Exactly solvable pieces for the spin-1/2 Heisenberg model on the Lieb lattice

Spins 1/2 sit on the infinite Lieb lattice (a square lattice with an extra site on every bond). Its 2D cell has three sites (A, B1, B2), and B1(0,1) is B1 shifted by (0,1) cells. Each cell's four bonds are equivalent, with J = 1: A–B1, A–B1(0,1), A–B2, A–B2(1,0).
H = Σ J Sᵢ·Sⱼ counts each bond once, with ħ = 1. Bound the ground-state energy per site, e.

Decimal bounds are rounded outwards (lower ones down, upper ones up). Gaps and percentages come from the printed numbers.

Let c be the mean of ⟨S·S⟩ over the bonds. There are 4/3 bonds per site, so e = (4/3)c. An operator inequality on a small piece, averaged over its symmetry copies, constrains c in any state. Minimizing e under such constraints gives a lower bound. A piece's sites are numbered as listed, and a sum of spins shares its letter with its quantum number.

Single bonds allow −3/4 ≤ c ≤ 1/4, so e ≥ −1, with the optimum c = −3/4.

Stars.
(a) On the four-arm star {A, B1, B2, B1(0,1), B2(1,0)}, K = S₂+S₃+S₄+S₅ and T = S₁+K give S₁·K = (1/2)T(T+1) − (1/2)K(K+1) − 3/8, with minimum −3/2 at (K, T) = (2, 3/2) (next −1 at (1, 1/2), then 0 at (0, 1/2)). Its four bonds give 4c ≥ −3/2, which the last optimum's −3 violates.
By (a), e = (1/3)(4c) ≥ −1/2, now at c = −3/8.

Trial states give upper bounds.
Put B1 and B2 down and A up in every cell. Then 4 of 4 bonds are antiparallel, so c = −1/4 and e ≤ −1/3 < −0.3333.
On each antiparallel bond, with i up and j down, now apply exp(−2iθ SˣᵢSʸⱼ), and write s = sin θ, u = cos θ. These gates commute, and a partner of spin S shortens a site's mean spin by u^(2S). Summing 2S over a site's partners gives m = 4 (A) and 2 (B1, B2). With g = uᵐ⁻¹, a gated bond's ⟨S·S⟩ is multiplied by gᵢgⱼ + s(gᵢ + gⱼ):
  c = −(1/4)u⁴ − (1/4)su − (1/4)su³
At s = 0.36, c ≈ −0.34645 and e ≤ −0.4619.
Or isolate the two-arm star {A, B1, B2}, repeated in every cell. Rotation-averaged ground states make all other bonds vanish. On {A, B1, B2}, K = S₂+S₃ and T = S₁+K give S₁·K = (1/2)T(T+1) − (1/2)K(K+1) − 3/8, with minimum −1 at (K, T) = (1, 1/2). So e ≤ (−1)/3 = −1/3 < −0.3333.

Each row keeps the pieces above it, except in the last column. Gaps run from the exact fractions above to the −0.4619 of the gated state, relative to its magnitude.
pieces added | inequalities kept for these pieces (the strongest for each left side) | e ≥ | gap | e ≥ from these and single bonds
single bonds | 2 | −1.0000 | 116% | −1.0000
stars | 1 | −0.5000 | 8.2% | −0.5000

So −0.5000 ≤ e ≤ −0.4619.